An off-centre donor in a parabolic well and a parallel magnetic field

The confinement has ω_x = 0.5, and B = 0.25 lies along z. In effective atomic units and without spin, H = ½(p + A)² + 0.125(x − 2)² − 1/r, with A = (0, 0.25x, 0). Enclose E, the second level with even parity under z → −z, in the 3D continuum.

Bounds, including intermediate ones, are rounded outwards (lower ones down, upper ones up). Gaps and percentages come from the printed numbers.

Expanded, H = H₀ − 1/r with H₀ = ½p² + (5/32)x² − ½x + 0.25x p_y + 0.5. Its normal modes have Ω⁴ − 0.3125Ω² = 0, or Ω = 0 and 0.5590, and motion along z is free. So its spectrum in the sector starts at E₀ ≈ 0.2795.

Giving 0.205p² to the attraction puts its level n = 2 at −0.125/0.41. Then H₀ − 0.205p² has Ω⁴ − 0.184375Ω² = 0, or Ω = 0 and 0.4294; and a classical minimum of −41/390, so it's at least 0.1095. Together, E ≥ −0.1954.

To prove E ≥ ε, show that H − ε has at most one negative eigenvalue. For a share t of the kinetic energy, write H − ε = [t(p² + λ²)/2 − 1/r] + W. The bracket is diagonal in the Sturmians, which are Coulomb functions with the common exponent λ and ⟨1/r⟩ = 1. Its entries are tλn − 1, with n = radial nodes + ℓ + 1, so only the first few are negative. If W ≥ 0, then W ≥ WP(PWP)⁻¹PW for any projector P (Aronszajn), and with P on a few Sturmians that leaves a finite matrix.

Now P takes all Sturmians with n ≤ N. The upper bound is Rayleigh–Ritz's in the same shells, with its own λ, and both are checked in interval arithmetic.
N | functions | λ | t | lower | upper | gap/binding | seconds, given λ
2 | 4 | 1.4 | 0.27 | −0.08 | 0.58 | 3.9 | 0.04
3 | 10 | 1.2 | 0.26 | 0.00 | 0.32 | 1.9 | 0.04
5 | 35 | 1.5 | 0.151 | 0.059 | 0.178 | 0.71 | 0.08
7 | 84 | 1.2 | 0.19 | 0.083 | 0.134 | 0.30 | 0.1
10 | 220 | 1.5 | 0.126 | 0.100 | 0.1163 | 0.097 | 0.8
14 | 560 | 1.5 | 0.12 | 0.1076 | 0.1120 | 0.026 | 3
With E₀ ≈ 0.27951, the binding energy obeys 0.1675 ≤ E₀ − E ≤ 0.1720, and relative gaps use its lower end. The earlier lower bound falls short of the best upper one by 184% (shared kinetic energy).

Keeping only the lowest angular momenta, at N = 10 and the same λ, with t searched afresh:
max ℓ | its weight in ψ at N = 14 (uncertified) | lower | upper
0 | 0.1436 | −0.23 | 1.04
1 | 0.1893 | −0.07 | 0.44
2 | 0.3056 | 0.00 | 0.27
3 | 0.2321 | 0.043 | 0.179
4 | 0.0719 | 0.069 | 0.147

The best Ritz function's moments (uncertified) are ⟨1/r⟩ ≈ 0.319, ⟨x²⟩ ≈ 4.52, ⟨y²⟩ ≈ 10.9, ⟨z²⟩ ≈ 5.61, ⟨x⟩ ≈ 1.83 and ⟨L_z⟩ ≈ −1.05.

Other levels, bounded the same way:
sector | level | lower | upper | level − E ≥ | ≤
even in z | 1 | −0.11356 | −0.11348 | −0.22556 | −0.22108

Varying the offset, which leaves E₀ the same:
offset | binding at least | at most
0.2 | 0.2083 | 0.2106
1.2 | 0.1937 | 0.1973
2 | 0.1675 | 0.1720